¹⁰Li in the p3/2–p1/2 shell model with a Gaussian force

¹⁰Li is modelled as one proton and five neutrons outside an inert ⁴He core, in the finite basis of the orbits 0p3/2 and 0p1/2 at ε = 0 and 3 MeV. They interact only through the force v exp(−r₁₂²/b²), for oscillator orbitals of length b, with v = −36, −24, 0 and 0 MeV in triplet-even, singlet-even, triplet-odd and singlet-odd states. Bound the ground-state energy E, the lowest of 10 levels.

Bounds are rounded outwards (lower ones down, upper ones up). Gaps come from the printed numbers.

Diagonal elements of the interaction V, in MeV:
p3/2–p3/2, J = 0…3: −2.74, −2.57, −0.86, −3.85
p3/2–p1/2, J = 1, 2: −4.36, −3.85 (T = 0) and 0, −1.71 (T = 1)
p1/2–p1/2, J = 0, 1: −1.37, −3.08
Between J = 0 pairs in p3/2, p1/2, V ≈ [−2.74, −1.94; −1.94, −1.37].

Average over all determinants of protons (p3/2)¹, neutrons (p3/2)⁴ (p1/2)¹. Pair counts times means of the unrounded V, isospin 0 then 1, are 2.5·(−3.464) + 7.5·(−1.169) for p3/2–p3/2 and 0.5·(−4.041) + 4.5·(−1.069) for p3/2–p1/2. With Σε = 3, this centroid gives E ≤ −21.25.

H is the sum over 15 pairs of V + (ε₁ + ε₂)/5, whose lowest eigenvalues, with their (J, T), are at least −5.776 (1, 0), −3.850 (3, 0), −3.776 (0, 1) and −3.250 (2, 0). So E ≥ 15·(−5.776) ≥ −86.64. By Yang's bound one pair state holds at most 6·8/(2·12) = 2 pairs, so filling the multiplets gives E ≥ 6·(−5.776) + 9·(−3.850) ≥ −69.31.

Minimizing ⟨H⟩ over two-body density matrices that obey necessary conditions gives a lower bound. Coupled to good angular momentum, the matrix has 15 entries, with ⟨T²⟩ ≥ 6. D, Q and G require ⟨O†O⟩ ≥ 0 for O = aa, a†a† and a†a, and T1 and T2 require ⟨O†O + OO†⟩ ≥ 0 for a†a†a† and a†a†a, in blocks labelled by the rank and isospin of O. Where a row's optimum clearly violates a block not yet imposed, one is named. The last row gives up isospin averaging, to fix exactly Z = 1 valence proton.
conditions | blocks, largest size | E ≥ | gap | violated eigenvalue | time
D | 6, 3 | −62.6339 | 662% | G(1, 0): −2.1 | 10 ms
DQ | 12, 3 | −61.7425 | 648% | G(1, 0): −2.0 | 20 ms
DG | 14, 4 | −28.2940 | 105% | Q(1, 0): −0.13 | 20 ms
DQG | 20, 4 | −27.3043 | 88% | T2(3/2, 1/2): −0.17 | 20 ms
+T1 | 27, 5 | −25.3123 | 56% | T2(3/2, 1/2): −0.0069 | 30 ms
+T2 | 36, 17 | −25.3051 | 56% | – | 60 ms
+sharp Z | 40, 33 | −21.8558 | 0.0016% | – | 0.1 s
From above, Hartree–Fock (50 ms) gives −21.5806 and diagonalization (10 states, 5 ms) gives −21.8557. So −21.8558 ≤ E ≤ −21.8557 MeV, with the lower bound from the +sharp Z row, whose own certificate isn't printed. Gaps to that upper bound are shares of 6.16 MeV, the depth of V's lowest eigenvalue.

In the trial state, the DQG certificate's squares make up its gap of 5.4486 MeV (G 52%, Q 30%, D 18%). Of its 8 G blocks, these matter most. Listed, from unrounded values, are the lowest eigenvalue at the DQ optimum, the MeV lost if the block is dropped, its squares' value in the trial state, and the main transitions in its leading square.
block | eigenvalue | loss | value | transitions
(1, 0) | −2.00 | 12 | 2.71 | 48% p1/2→p3/2, 36% p3/2→p3/2, 13% p3/2→p1/2
(2, 0) | −1.33 | 0.21 | 0.11 | 59% p3/2→p3/2, 40% p1/2→p3/2

The orbits' occupations (uncertified), and the number of pairs in the fullest J = 0 isotriplet, with I the total spin:
optimum | p3/2 | p1/2 | pairs | ⟨I²⟩
DQ | 4.00 | 2.00 | 12.00 | −60.0
DQG | 4.30 | 1.70 | 1.32 | 0.0
+T1 | 4.82 | 1.18 | 1.67 | 0.01
+T2 | 4.82 | 1.18 | 1.67 | 0.0
Hartree–Fock | 4.97 | 1.03 | 1.23 | 6.1
diagonalization | 4.84 | 1.16 | 1.16 | 2.0

With ⟨H⟩ ≤ −21.85 added, the last rung proves that the lowest state has, on average, 4.81 to 4.87 nucleons in p3/2 and 1.13 to 1.19 in p1/2. So p3/2 holds at least 0.13 fewer than the 5 of simple filling.